Necessary and sufficient conditions for the well 1/(1 + r²)⁴ to bind

In the continuum in three dimensions, H = −∇² − g v(r) (ħ = 1, mass ½), with v(r) = 1/(1 + r²)⁴. For angular momenta ℓ = 0, 1, 2, 5, 6, 7 and 12, bound the coupling at which the first bound state appears.

Bounds and their coefficients are rounded outwards (lower bounds down, sufficient couplings up). The table of lower bounds and the errors come from the printed numbers.

With t = ln r and λ = ℓ + ½, a sector binds exactly when some w(t), which stands for √r times the radial function, has ∫(w′² + λ²w²) dt < g∫q w² dt, where q = r²v. Hölder's inequality and the sharp Sobolev inequality on the line then require g^p I(p) ≥ C(2λ)^(2p−1), with I(p) = ∫q^p dt and C = p^p Γ(p)²/((p − 1)^(p−1) Γ(2p)) (Glaser–Martin–Grosse–Thirring). p = 1 is Bargmann's condition.

I(1) = ∫ r/(1 + r²)⁴ dr = 1/6 ≈ 0.166667, so g ≥ 12λ
I(5/4) = ∫ r^(3/2)/(1 + r²)⁵ dr ≈ 0.0835210, so g ≥ 18.789λ^(6/5)
I(3/2) = ∫ r²/(1 + r²)⁶ dr = 7π/512 ≈ 0.0429515, so g ≥ 20.822λ^(4/3)
I(2) = ∫ r³/(1 + r²)⁸ dr = 1/84 ≈ 0.01190476, so g ≥ 21.166λ^(3/2)
I(3) = ∫ r⁵/(1 + r²)¹² dr = 1/990 ≈ 0.00101010, so g ≥ 19.245λ^(5/3)
I(4) = ∫ r⁷/(1 + r²)¹⁶ dr = 1/10920 ≈ 0.0000915751, so g ≥ 17.540λ^(7/4)
I(6) = ∫ r¹¹/(1 + r²)²⁴ dr = 1/1211364 ≈ 8.25516×10⁻⁷, so g ≥ 15.404λ^(11/6)
p → ∞ is Hardy's bound. q peaks at r ≈ 0.577, where dq/dr = −2r(3r² − 1)/(1 + r²)⁵ vanishes, and q ≤ 0.10546875 gives g ≥ 256λ²/27.

The resulting lower bounds on g are:
ℓ | p = 1 | 5/4 | 3/2 | 2 | 3 | 4 | 6 | ∞
0 | 6.00 | 8.17 | 8.263 | 7.48 | 6.06 | 5.21 | 4.32 | 2.37
1 | 18.0 | 30.5 | 35.7 | 38.88 | 37.8 | 35.6 | 32.3 | 21.3
2 | 30.0 | 56.4 | 70.6 | 83.6 | 88.62 | 87.1 | 82.6 | 59.2
5 | 66.0 | 145 | 202 | 273 | 329 | 346.4 | 350.72 | 286
6 | 78.0 | 177 | 252 | 350 | 435 | 464 | 476.40 | 400
7 | 90.0 | 210 | 305 | 434 | 553 | 596 | 619.3 | 533
12 | 150 | 389 | 604 | 935 | 1295 | 1457 | 1579 | 1481

As v never rises, the s wave also needs √g ∫√v dr ≥ π/2 (Calogero–Cohn), and ∫√v dr = π/4 ≈ 0.7853982 gives g ≥ 3.99. Martin's s-wave condition is g² ∫v dr ∫r²v dr ≥ 1. Here ∫v dr = 5π/32 ≈ 0.490874 and ∫r²v dr = π/32 ≈ 0.0981748, so g ≥ 4.55.

Any trial w gives a sufficient coupling, the left side's integral over the right's. Calogero's has a kink at r = R, and the Sobolev optimizers are smooth.
ℓ = 0: √min(r/R, R/r) with R = 0.53 gives 1/0.10532, or 9.50. √sech(ln(r/0.51)) gives (3π/8)/0.140612, or 8.379.
ℓ = 1: min(r/R, R/r)^(3/2) with R = 0.55 gives 3/0.057400, or 52.3. sech(3 ln(r/0.54)/2) gives 4/0.101936, or 39.25.
ℓ = 2: min(r/R, R/r)^(5/2) with R = 0.56 gives 5/0.038405, or 130.2. sech²(5 ln(r/0.55)/4) gives 8/0.0900702, or 88.820.
ℓ = 5: min(r/R, R/r)^(11/2) with R = 0.57 gives 11/0.018735, or 588. sech⁵(11 ln(r/0.56)/10) gives (512/21)/0.0693160, or 351.74.
ℓ = 6: min(r/R, R/r)^(13/2) with R = 0.58 gives 13/0.015951, or 815. sech⁵(13 ln(r/0.56)/10) gives (6656/231)/0.0604250, or 476.86.
ℓ = 7: min(r/R, R/r)^(15/2) with R = 0.58 gives 15/0.013881, or 1081. sech⁵(3 ln(r/0.57)/2) gives (2560/77)/0.0534192, or 622.4.
ℓ = 12: min(r/R, R/r)^(25/2) with R = 0.58 gives 25/0.0083972, or 2978. sech⁸(25 ln(r/0.57)/16) gives (163840/2431)/0.0413277, or 1630.8.

A validated node count gives the true thresholds, and relative errors are measured from the middle of its interval. The table has them for the better upper bound and for the best finite p above. Its last columns share out the latter's loss, unless that is negligible, between the two inequalities, in the true state (uncertified).
ℓ | between | upper bound's error | p | its error | Hölder's share | Sobolev's
0 | 8.3452 and 8.3453 | 0.40% | 3/2 | 0.99% | 74% | 26%
1 | 39.124 and 39.125 | 0.32% | 2 | 0.62% | 68% | 32%
2 | 88.7698 and 88.7699 | 0.056% | 3 | 0.17% | 77% | 23%
5 | 351.293 and 351.294 | 0.13% | 6 | 0.16% | 59% | 41%
6 | 476.703 and 476.704 | 0.033% | 6 | 0.064% | 68% | 32%
7 | 621.07 and 621.08 | 0.21% | 6 | 0.29% | 57% | 43%
12 | 1627.32 and 1627.33 | 0.21% | 6 | 3.0% | 53% | 47%